A stack of four layers of electrons

Fermions with the Coulomb interaction fill parallel planes, each with density 1/(πr_s²) and a neutralizing background in that plane, with no tunnelling. In Hartree units, we bound the ground-state energy per particle, ε, for d = 1.5, 5 and 8.

Layer | Height z | Charge | r_s | Flavours | Principal masses
1 | 0 | −1 | 6 | 6 | 1, 4
2 | d | −1 | 3 | 6 | 1
3 | 2d | −1 | 3 | 2 | 1, 4
4 | 3d | −1 | 3 | 1 | 1, 2

Bounds on ε are rounded outwards (lower ones down, upper ones up). Gaps and the trial's gain come from the printed numbers.

A layer with ν flavours has kinetic energy at least t = 1/(ν m r_s²), and its Fermi sea has the exchange energy −8/(3π√ν r_s), with m the masses' geometric mean and exchange reduced by the ellipse. From above, each layer is independently a sea, a polarized sea or a crystal (a polarized determinant of Gaussians on a triangular lattice). Let x be its share of the particles.

Layer | Share x | t | Exchange | Best state | Kinetic | Potential
1 | 1/13 | 0.00231 | −0.0561 | crystal | 0.0301 | −0.1624
2 | 4/13 | 0.0185 | −0.116 | polarized | 0.1111 | −0.2829
3 | 4/13 | 0.0278 | −0.194 | polarized | 0.0556 | −0.2747
4 | 4/13 | 0.0786 | −0.281 | sea | 0.0786 | −0.2808
So Σxt = 0.0386 and ε ≤ −0.192.

From below (Onsager, Lieb–Narnhofer), smear each charge of layer i, and its background, over a ball of radius Rᵢ, and let zᵢⱼ be the layers' distances. By Newton's theorem that can only lower repulsion. The smeared energy is positive, once the self-energies 3x/(5R) are added. A sheet's potential is −2πn|z|, so unsmearing the backgrounds costs xᵢ⟨|zᵢⱼ + h − h′| − zᵢⱼ⟩/r_s,j² for each ordered pair of layers, h and h′ being heights in their balls. Within a layer that's 18xR/(35r_s²). For hollow shells 3/5 and 18/35 become 1/2 and 2/3.

d = 1.5 | 1 | 2 | 3 | 4
R | 3 | 2.4 | 2.2 | 2.4
R/r_s | 0.50 | 0.80 | 0.73 | 0.80
self-energy | 0.0154 | 0.0769 | 0.0839 | 0.0769
own background | 0.0033 | 0.0422 | 0.0387 | 0.0422
The overlap 2–3 (2.4 + 2.2 > 1.5) costs 0.0156, 3–4 (2.2 + 2.4 > 1.5) costs 0.0156, 1–2 (3 + 2.4 > 1.5) costs 0.0063, 2–4 (2.4 + 2.4 > 3) costs 0.0011 and 1–3 (3 + 2.2 > 3) costs 0.0006. The remaining overlap 1–4 costs less than 0.0001. So ε ≥ 0.0386 − 0.2531 − 0.1264 − 0.0393, which certifies −0.381.

d = 5 | 1 | 2 | 3 | 4
R | 5.1 | 3.2 | 3.2 | 3.2
R/r_s | 0.85 | 1.1 | 1.1 | 1.1
self-energy | 0.0090 | 0.0577 | 0.0577 | 0.0577
own background | 0.0056 | 0.0563 | 0.0563 | 0.0563
The overlap 1–2 (5.1 + 3.2 > 5) costs 0.0007, 2–3 (3.2 + 3.2 > 5) costs 0.0001 and 3–4 (3.2 + 3.2 > 5) costs 0.0001. So ε ≥ 0.0386 − 0.1821 − 0.1745 − 0.0009, which certifies −0.319.

d = 8 | 1 | 2 | 3 | 4
R | 6.4 | 3.2 | 3.2 | 3.2
R/r_s | 1.1 | 1.1 | 1.1 | 1.1
self-energy | 0.0072 | 0.0577 | 0.0577 | 0.0577
own background | 0.0070 | 0.0563 | 0.0563 | 0.0563
The overlap 1–2 costs less than 0.0001. So ε ≥ 0.0386 − 0.1803 − 0.1759 − 0.0001, which certifies −0.318.

ε ≥ | d = 1.5 | d = 5 | d = 8
equal shells | −0.402 (R = 1.88) | −0.336 (R = 2.7) | −0.336 (R = 2.7)
unequal shells | −0.400 | −0.333 | −0.332
unequal balls | −0.381 | −0.319 | −0.318
best gap/0.231, the trial's gain over Σxt | 82% | 55% | 55%